Quantum bond vibrations in a C₁₆H₁₂ skeleton with one four-membered ring and two six-membered rings

In a Su–Schrieffer–Heeger model without Coulomb terms, 16 π electrons in all, each of spin ½, move on 16 carbon atoms, bonded along 1–2–3–4–5–6–7–8–9–10–5, 8–14–13–12–11–9, 12–16–15–13. The one-electron matrix h has −t on each of the 18 bonds, and each t is the coordinate of its own untruncated oscillator, with the potential (t − 1)²/κ and the quantum ω. In units of an unstrained bond's hopping, κ = 0.6 and ω = 0.1. Enclose the ground energy E, counted from the free oscillators' zero-point energy.

Bounds are rounded outwards (lower ones down, upper ones up), and both terms of a bond's energy are rounded so as to lower it. The tables' gaps come from the printed numbers.

At t = 1, det(x + h) = x¹⁶ − 18x¹⁴ + 126x¹² − 440x¹⁰ + 818x⁸ − 797x⁶ + 372x⁴ − 71x² + 4. The occupied Hückel levels are −2.464, −2.107, −1.716, −1.350, −1.317, −0.795, −0.517, −0.308, which before rounding give −21.143. A Lewis structure that doubles 1–2, 3–4, 5–10, 6–7, 8–14, 9–11, 12–16, 13–15, at t = 1.6, gives E ≤ −8·2.6 = −20.8.

At any geometry the electrons' energy is at least −tr|X|, with X = h − μ, and tr|X| ≤ tr(A + XA⁻¹X)/2 for every matrix A > 0. That is quadratic in the t's, so H lies above a set of softened harmonic oscillators. For μ = 0 and a diagonal A, each atom adds −A/2. A bond gains −ct², with c the mean of 1/A on its two atoms, and its ground energy is −c/(1 − κc) + (ω/2)(√(1 − κc) − 1).
A = 2.1, as in McClelland's bound, gives E ≥ −16·1.05 − 18(0.6667 + 0.0078) = −28.941. Better, take A = 1.5 on the one atom with one bond, 2 on the ten atoms with two bonds and 2.4 on the five atoms with three bonds:
one bond of type 1–2: c = 7/12, 1 − κc = 13/20, energy −0.8975 − 0.0097
four bonds of type 2–2: c = 1/2, 1 − κc = 7/10, energy −0.7143 − 0.0082
eleven bonds of type 2–3: c = 11/24, 1 − κc = 29/40, energy −0.6322 − 0.0075
two bonds of type 3–3: c = 5/12, 1 − κc = 3/4, energy −0.5556 − 0.0067
So E ≥ −(1·1.5 + 10·2 + 5·2.4)/2 − 1·0.9072 − 4·0.7225 − 11·0.6397 − 2·0.5623 = −28.7085.

From above, relaxing the bonds to t = 1 + κp, with p the bond order, moves the levels to −3.28, −2.81, −2.33, −1.84, −1.79, −1.17, −0.87, −0.64, at an elastic cost of 4.173. From the unrounded levels, that determinant gives E ≤ −25.251, and mixing in states with one phonon and one electron–hole pair gives E ≤ −25.301 (40 ms). The unrounded levels' HOMO–LUMO gap goes from 0.615 to 1.277. The tables give upper minus lower bound relative to the upper bound's gain over Hückel, here 4.158. The choice A = |X|, with μ at the Fermi level, makes the inequality exact at one geometry. At the relaxed one its diagonal is 1.42, 1.91, 1.78, 1.76, 2.14, 1.80, 1.81, 2.10, 2.13, 1.73, 1.76, 2.00, 1.99, 1.77, 1.66, 1.65. The first two rows are worked above, and each later bound is a separate certificate with a full matrix A.
A | E ≥ | gap
a number | −28.941 | 88%
by number of bonds | −28.7085 | 82%
|X| with every t ≈ 1.35 | no bound: the oscillators are unstable | undefined
|X| at the relaxed geometry | −25.474 | 4.2%
optimized (7 ms) | −25.472 | 4.1%

At the relaxed geometry the comparison potential touches the true one and is convex, so for classical nuclei that geometry is the global minimum (to 10⁻⁶ in energy). The optimized A leaves frequencies of 0.54 to 0.88 times ω. Against the determinant it loses 0.221, 1.1% of that in the potential's minimum and 98.9% in zero-point energy, while the phonon admixture gains 0.050. Uncertified:
bonds | Hückel p | relaxed t | mean t in the lower bound
1–2 | 0.87 | 1.55 | 1.54
2–3 | 0.48 | 1.24 | 1.24
3–4 | 0.80 | 1.51 | 1.50
4–5 | 0.45 | 1.23 | 1.24
5–6 | 0.57 | 1.34 | 1.34
5–10 | 0.61 | 1.39 | 1.38
6–7 | 0.71 | 1.43 | 1.43
7–8 | 0.58 | 1.35 | 1.34
8–9 | 0.53 | 1.33 | 1.32
8–14 | 0.49 | 1.28 | 1.28
9–10 | 0.62 | 1.36 | 1.36
9–11 | 0.47 | 1.27 | 1.27
11–12 | 0.77 | 1.48 | 1.47
12–13 | 0.45 | 1.26 | 1.26
12–16, 13–15 | 0.30 | 1.14 | 1.15
13–14 | 0.76 | 1.48 | 1.47
15–16 | 0.84 | 1.54 | 1.53

one change | range of relaxed t | E ≥, relaxed A | E ≥, optimized A | E ≤ | gap
ω = 0.03 | as above | −25.319 | −25.318 | −25.267 | 1.2%
ω = 0.3 | as above | −25.918 | −25.897 | −25.388 | 12%
ω = 0.5 | as above | −26.361 | −26.307 | −25.462 | 20%
ω = 1 | as above | −27.471 | −27.276 | −25.610 | 37%
κ = 0.1 | 1.03 to 1.09 | −21.867 | −21.866 | −21.829 | 5.4%
κ = 0.2 | 1.05 to 1.18 | −22.588 | −22.587 | −22.518 | 5.0%
κ = 0.3 | 1.08 to 1.27 | −23.309 | −23.308 | −23.209 | 4.8%
κ = 1.2 | 1.22 to 2.13 | −29.828 | −29.824 | −29.549 | 3.3%
κ = 1.5 | 1.26 to 2.43 | −32.021 | −32.016 | −31.701 | 3.0%